The electric field gradient at O in PCO⁻ from density matrices under an energy cap

PCO⁻ is linear, in the order P–C–O along z. It has P–C = 1.62 Å and C–O = 1.21 Å. Ĥ is the Coulomb Hamiltonian of 10 electrons (20 more are frozen) in 9 orbitals: 2π⁴ 9σ² 3π⁴ of Hartree–Fock (RHF) in aug-cc-pVDZ, and the 4 virtual combinations closest to the STO-3G space. Its rounded integrals define a finite-basis problem, not the continuum one. Energies are in mEh, with totals counted from E(RHF) = −453.498 Eh. The Fock levels are 2π −384 (67% on O), 9σ −284 (81% on P), 3π −103 (70% on P), 4π 460 (56% on C), 10σ 667 (52% on P) and 11σ 1165 (53% on C). Percentages are uncertified weights of orbitals on atoms and, below, of vectors in excitations i → a of the RHF determinant (only the largest are listed).

ψ is the lowest of 1386 ¹A₁ states (in C₂v), and A is the electric field gradient at O, Σq(3z² − r²)/r⁵ over all other charges q, about that nucleus (in a.u.). Operators are projected on these states. Enclose ⟨A⟩ in ψ by semidefinite programs over the 504 elements of the one- and two-electron density matrices, given the electron number N, the spin S and an upper bound U on the energy. Bounds are rounded outwards. Widths are taken from the printed bounds; other table entries, intermediate steps and diagnostics use unrounded values.

The one-electron matrix of A has the rounded eigenvalues −3, −0.08 (×2), −0.06, −0.01 (×3), 1.88 (×2), and the nuclei and frozen electrons add −4.19. Filling the unrounded ones from either end with 5 pairs gives A₋ = −10.7 ≤ A ≤ A₊ = 3.3. Shell by shell, RHF gives −4.193 (nuclei and frozen electrons) + 4×1.089 (2π) − 2×0.168 (9σ) + 4×0.245 (3π) ≈ 0.81. Every state has ⟨O†O⟩ ≥ 0 for O ~ aa (D), a†a† (Q) and a†a (G), and ⟨O†O + OO†⟩ ≥ 0 for aaa (T1) and a†aa (T2). For O ~ a†a that keep its spin and spatial symmetry, the eigenstate ψ also obeys 9 Brillouin equations ⟨[Ĥ, O]⟩ = 0 (B) and, being the lowest, stability, ⟨[O†, [Ĥ, O]]⟩ ≥ 0 (St). So ⟨A⟩ lies between the extremes of A over all density matrices that pass these tests and have ⟨Ĥ⟩ ≤ U; no gap is needed. With U = −80.60, from full CI, verified dual solutions give these intervals, whose widths are in units of 0.153, the distance from RHF's 0.809 to the uncertified true 0.656:
conditions | largest block | seconds | energy ≥ | ⟨A⟩ | width
D and occupations ≤ 2 | 18 | 0.20 | −5339 | [−10.6, 3.3] | 91
DQ | 18 | 0.23 | −573 | [−5.7, 2.8] | 56
DQG | 27 | 0.54 | −92 | [0.11, 1.09] | 6.4
DQG + B | 27 | 0.52 | −92 | [0.40, 0.79] | 2.5
DQG + T1 + T2 | 189 | 19 | −81.10 | [0.55, 0.76] | 1.4
DQG + T1 + T2 + B | 189 | 23 | −81.10 | [0.619, 0.689] | 0.46

B removes 60% of the DQG width. It cannot raise the energy bound, since the relaxed set is closed under orbital rotations. T1 and T2 take the distance from that bound to U from 11.4 to 0.5, for which a square-root law predicts a width of 0.98×√(0.5/11.4) ≈ 0.21; it is 0.21. Keeping occupations between 0 and 2, DQG + B gives [0.36, 0.82] without D, [0.27, 0.86] without Q and [−5.3, 2.0] without G.

On states of this N and S, with the squares O†O sorted by O's spin, the DQG certificates read, with rounded multipliers, A − 0.11 ⪰ 0.0229(U − Ĥ) + squares, whose mean in ψ includes 54% from singlet G, 14% from singlet Q and 13% from triplet Q; and 1.09 − A ⪰ 0.0204(U − Ĥ) + squares, whose mean in ψ includes 56% from singlet G, 13% from triplet G and 11% from singlet D. DQG's extreme one-electron density matrices (uncertified) differ most in:
element | of A | at the minimum | in ψ | at the maximum
2π–4π | 0.79 | −0.113 | −0.037 | 0.044
9σ–10σ | 0.34 | −0.089 | −0.013 | 0.046
9σ–11σ | 0.53 | −0.087 | −0.017 | 0.035
3π–4π | 0.35 | −0.047 | 0.007 | 0.065
The minimum has |⟨[Ĥ, O]⟩| = 140 for the rotation of 2π into 4π, and a violated doublet T2 condition, led by a†(2π) a(2π) a(4π). The maximum has |⟨[Ĥ, O]⟩| = 140 for the rotation of 2π into 4π, and a violated doublet T2 condition, led by a†(2π) a(2π) a(4π).

Looser caps give these intervals, beside the extremes over genuine states under the same cap:
cap U | all ¹A₁ states (uncertified) | DQG | DQG + B | DQG + B + St
none | – | [−10.7, 3.3] | [−10.4, 3.0] | [−9.1, 2.6]
0 (RHF) | [−0.7, 1.9] | [−1.0, 1.9] | [−0.2, 1.2] | [−0.2, 1.1]
−72.8 (CISD) | [0.25, 1.05] | [−0.1, 1.3] | [0.34, 0.84] | [0.34, 0.84]
−80.60 (full CI) | [0.644, 0.669] | [0.11, 1.09] | [0.40, 0.79] | [0.40, 0.79]

Under the RHF and CISD caps, DQG + B gives a narrower interval than perfect knowledge of which density matrices belong to states would. With no cap, B and St leave 84% of DQG's interval, and B alone 96%. The RHF value, 0.8088, is first excluded by DQG + B, and DQG + T1 + T2 + B proves that correlation in this space lowers ⟨A⟩ by 0.119 to 0.190 a.u. ⟨A⟩ is positive, as DQG is the first to prove.